LiH³⁺ at a bond length of 1 in a trap: finding a lower bound with a short, complete proof

An electron moves around two fixed nuclei on the z axis: A, of charge 3, at z = −0.5, and B, of charge 1, at z = 0.5. Its distances are a from A, b from B and r from the origin. A harmonic trap of frequency 10 is centred on the origin. E is the ground-state energy. In atomic units, without the constant Coulomb energy between A and B,
  H = −∇²/2 + V, with V = −3/a − 1/b + 50r².
A large variational calculation gives a computed E, which guides the searches but is not used in the proofs. The task is to prove a lower bound without a basis set, and to find an upper bound.

Use the prolate spheroidal coordinates λ = a + b and μ = a − b, and let p = λ² − μ², so that λ ≥ 1, −1 ≤ μ ≤ 1 and V = 25(−1 + λ² + μ²)/2 − 8λ/p + 4μ/p. The lowest state is unique and has no nodes, so it is a function of λ and μ. With Δ = ∇²,
  |∇λ|² = 4(λ² − 1)/p, |∇μ|² = 4(1 − μ²)/p, ∇λ·∇μ = 0, Δλ = 8λ/p, Δμ = −8μ/p.

The local energy of φ = exp(−S) is
  W = Hφ/φ = V + ΔS/2 − |∇S|²/2.
For any state ψ of this form, integration by parts gives ⟨ψ|H − W|ψ⟩ = ∫|∇ψ − ψ∇φ/φ|²/2 ≥ 0, so E ≥ inf W (Barta's inequality). Here S must be finite inside the region. It may have cusps, but no kink across a surface, which would add a delta function to W. To be checked by hand, the proof must be short, so allow at most 30 terms in the numerator of W minus a constant, as one fraction in λ and μ. Limits are for ε → 0⁺. Proved bounds are rounded outwards.

A beam search adds simple terms to S one at a time, within that limit, with constants sized from the variational calculation. At each step it keeps up to three forms of S, judged by their gap to the computed E and the length of the numerator, and in all it tries about 250. The steps below retrace the start of the winning form, and show in hindsight that all but the last fall short of the final bound. Each new term is compared with others that are picked afterwards, from those that do clearly worse, or from the best few of those that are too long for the search.

Start with S = αλ + βμ, for which
  W = −2α²(λ² − 1)/p − 2β²(1 − μ²)/p + 25(−1 + λ² + μ²)/2 + 4(α − 2)λ/p + 4(1 − β)μ/p.
A search over simple configurations finds one that bounds inf W from above.
  At λ = 1.2, μ = 0 (in the midplane), W is W₁ = −11α²/18 − 25β²/18 + 10α/3 − 7/6.
So inf W ≤ W₁ = 223/66 − (11α − 30)²/198 − 25β²/18. Whatever the coefficients, that is at most 3.4.

Some candidates for a term γf, with all the coefficients optimized (computed):
  f | terms in the numerator | best γ | inf W
  λμ³ | 16 | no gain (meaning under about 1% of what is left to gain)
  1/(2 + λ + μ) | 44 | 1.8 | 3.1
  μ⁴/λ | 16 | no gain
  λ² | 8 | 1.1 | 4.2
  1/(3 + λ − μ) | 44 | 15 | 3.5
  1/(3 + μ) | 24 | 1.3 | 3.1
The winning form has f = λ², for which Δf = 8(3λ² − 1)/p, so that S = αλ + βμ + γλ² and
  W = 4γ(λ² − 1)/p − 2β²(1 − μ²)/p + 25(−1 + λ² + μ²)/2 + 4(α − 2)λ/p + 4(1 − β)μ/p + 8γλ²/p − 2(α + 2γλ)²(λ² − 1)/p.
A search over simple configurations finds a few that bound inf W from above.
  At λ = 1/ε + 1, μ = 0 (far away, in the midplane), ε²W tends to C₁ = 25/2 − 8γ², which must not be negative.
  At λ = 1.2, μ = 0 (in the midplane), W is W₁ = −11α²/18 − 44αγ/15 − 25β²/18 − 88γ²/25 + 10α/3 + 83γ/9 − 7/6.
  At λ = 1, μ = 0 (between A and B, in the midplane), W is W₂ = −2β² + 4α + 8γ − 8.
So inf W ≤ 2W₁/3 + W₂/3 + C₁/28 = −11α²/27 − 88αγ/45 − 43β²/27 − 1382γ²/525 + 32α/9 + 238γ/27 − 1511/504, which is concave. Whatever the coefficients, that is at most 4.9.

Some candidates for a term δf, with all the coefficients optimized (computed):
  f | terms in the numerator | best δ | inf W
  1/(2 + λ + μ) | 45 | 1.1 | 4.27
  1/(3 + μ) | 29 | 3.1 | 4.46
  μ² | 9 | 0.29 | 4.79
  μ²/(0.5 + μ²) | 32 | 0.37 | 5.21
Another candidate within the limit, ln(0.5 + μ²), does better at this step. But the winning form has f = μ², for which Δf = 8(1 − 3μ²)/p, so that S = αλ + βμ + γλ² + δμ² and
  W = 4γ(λ² − 1)/p + 4δ(1 − μ²)/p + 25(−1 + λ² + μ²)/2 + 4(α − 2)λ/p + 4(1 − β)μ/p + 8γλ²/p − 8δμ²/p − 2(α + 2γλ)²(λ² − 1)/p − 2(1 − μ²)(β + 2δμ)²/p.
A search over simple configurations finds a few that bound inf W from above.
  At λ = 1/ε + 1, μ = 1 (far away, on the axis, on the side of B), ε²W tends to C₁ = 25/2 − 8γ², which must not be negative.
  At λ = 1 + ε, μ = −1 (at A), εW tends to C₂ = 2α + 2β + 4γ − 4δ − 6, which must not be negative.
  At λ = 1.2, μ = 0 (in the midplane), W is W₁ = −11α²/18 − 44αγ/15 − 25β²/18 − 88γ²/25 + 10α/3 + 83γ/9 + 25δ/9 − 7/6.
So inf W ≤ W₁ + C₁/20 + 25C₂/36 = −11α²/18 − 44αγ/15 − 25β²/18 − 98γ²/25 + 85α/18 + 25β/18 + 12γ − 113/24 = 3991/792 − (110α + 264γ − 425)²/19800 − 25(2β − 1)²/72 − (6γ − 5)²/90. Whatever the coefficients, that is at most 5.1.

Some candidates for a term ηf, with all the coefficients optimized (computed):
  f | terms in the numerator | best η | inf W
  μ⁵ | 14 | 0.15 | 5.66
  ln(1.5 + μ) | 19 | 1.2 | 6.06
  1/(0.5 + λ − μ) | 45 | no gain
  ln(λ² + μ²) | 30 | no gain
  ln(0.2 + λ²μ²) | 31 | 0.084 | 5.28
  μ⁴/λ | 20 | −0.41 | 5.68
Another candidate within the limit, ln(3 − μ²), does better at this step. But the winning form has f = ln(1.5 + μ), for which Δf = (4(μ² − 1)/(1.5 + μ)² − 8μ/(1.5 + μ))/p, so that S = αλ + βμ + γλ² + δμ² + η ln(1.5 + μ).
The winning form has one more term, ln(1.5 − μ), which raises inf W to about 6.36 (computed). But no short proof is found beyond this step, so stop here.
This step's optimum has α ≈ 0.653, β ≈ −0.423, γ ≈ 1.15, δ ≈ 0.946 and η ≈ 1.21. To leave room to round the coefficients, aim for E ≥ 6. The best bound proved along the way is E ≥ 6.25, with S = 3λ/5 − μ/3 + 7λ²/6 + 4μ²/3 + 28 ln(1.5 + μ)/15 + 3 ln(1.5 − μ)/5, but its proof is not short enough to check by hand.

Round the coefficients to fractions one at a time, optimizing the rest again. Repeat with larger denominators, and keep the shortest proof found. With S = 0.68λ − 0.42μ + 1.14λ² + 0.94μ² + 1.2 ln(1.5 + μ),
  p(V − 6) = −8λ − 18.5λ² + 12.5λ⁴ + 4μ + 18.5μ² − 12.5μ⁴
  pΔS/2 = −4.56 + 2.72λ + 13.68λ² + 3.76(1 − μ²) + 1.68μ − 7.52μ² − 4.8μ/(1.5 + μ) − 2.4(1 − μ²)/(1.5 + μ)²
  p|∇S|²/2 = 2(0.68 + 2.28λ)²(λ² − 1) + 2(1 − μ²)(−0.42 + 1.88μ + 1.2/(1.5 + μ))²
The variables separate, as p(W − 6) = F + G with
  F = −3.6352 + 0.9216λ + 4.652λ² − 6.2016λ³ + 2.1032λ⁴
  G = 3.76(1 − μ²) + 5.68μ + 10.98μ² − 12.5μ⁴ − 4.8μ/(1.5 + μ) − 2.4(1 − μ²)/(1.5 + μ)² − 2(1 − μ²)(−0.42 + 1.88μ + 1.2/(1.5 + μ))²
Numerically, F is lowest near λ = 1.28, at −2.194, and G near μ = −0.93, at 2.204. As p > 0, it is enough to prove F ≥ −2.2 and G ≥ 2.2.
Clearing the denominators of F,
  N = 1250(2.2 + F) = −1794 + 1152λ + 5815λ² − 7752λ³ + 2629λ⁴
Put λ = 1 + w, with w ≥ 0. Then
  N = 50 + 42w − 1667w² + 2764w³ + 2629w⁴
Rounding each coefficient down gives N ≥ 2Q, where
  Q = 25 + 21w − 835w² + 1380w³ + 1310w⁴
    Its terms come closest to cancelling near w = 0.3, so try simple squares, including some that are small there, and choose among them by linear programming:
    = 27w(2 − 7w)² + 15(1 − 3w)² + 10(1 − 11w²)² + 3w + 6w² + 57w³ + 100w⁴
Clearing the denominators of G,
  M = 1250(3 + 2μ)²(G − 2.2) = 2301 + 23940μ + 86442μ² + 73820μ³ − 60837μ⁴ − 97260μ⁵ − 27156μ⁶
Put μ = 2v − 1, with 0 ≤ v ≤ 1. Then
  M = 250 − 15000v + 260880v² − 898496v³ + 289968v⁴ + 2101632v⁵ − 1737984v⁶
    = 52(1 − v²)(2 − 61v + 140v²)² + 24280v³(1 − v)(2 − 5v)² + 179(1 − 30v + 56v²)²(1 − v²)/5 + 19(1 − 23v)²(1 − v)/5 + 12/5 + 73v/5 + 486v²/5 + 31v³/5 + 304v⁴/5 + 584v⁵ + 2424v⁶/5
In the final forms, every term is a product of squares and of factors that are nonnegative in the allowed ranges, so W ≥ 6 everywhere, and E ≥ 6.

For an upper bound, try ψ = P exp(−S), with S = αλ and P a polynomial. With the parameters optimized (computed), a constant polynomial gives 7.685. Add up to three more terms, one at a time, for as long as each closes at least 5% of the gap to the computed E and leaves the working short.
For the first of them, 11 candidates are tried. The best, and a few of those that do clearly worse, would give:
  λ³: 7.531
  μ: 6.915
  μ³: 7.267
  λ: 7.537
Keep μ.
The other 10 are tried for the next term, and are listed in the same way:
  λ²μ²: 6.721
  μ²: 6.665
  (1 − μ²)(λ² − 1): 6.879
  λμ²: 6.683
Keep μ².
The other nine are tried for the next term, and are listed in the same way:
  (1 − μ²)(λ² − 1): 6.635
  λμ: 6.665
  λ³: 6.604
Keep λ³.

Take S = 10λ/3 and P = 17 − 6μ − 6μ² − λ³. By the variational principle E ≤ ⟨WP² + |∇P|²/2⟩/⟨P²⟩, where ⟨X⟩ is the mean of X with weight exp(−2S). Here
  W = V + ΔS/2 − |∇S|²/2 = 200/(9p) − 25/2 + 16λ/(3p) + 4μ/p − 200λ²/(9p) + 25λ²/2 + 25μ²/2
  P² = 289 − 204μ − 168μ² − 34λ³ + 72μ³ + 12λ³μ + 36μ⁴ + 12λ³μ² + λ⁶
  |∇P|²/2 = 18(4(1 + 4μ + 3μ² − 4μ³ − 4μ⁴) − λ⁴ + λ⁶)/p
The volume element is proportional to λ² − μ², with μ from −1 to 1 and λ from 1 to ∞. Every integrand is then a polynomial times exp(−kλ), and the integrals Aₙ of λⁿ exp(−kλ) obey Aₙ = A₀ + nAₙ₋₁/k.
With the exact means, ⟨P²⟩ ≈ 198.24 and ⟨WP² + |∇P|²/2⟩ ≈ 1310.5, which proves E ≤ 6.611.

Together, 6 ≤ E ≤ 6.611, a window of 0.611.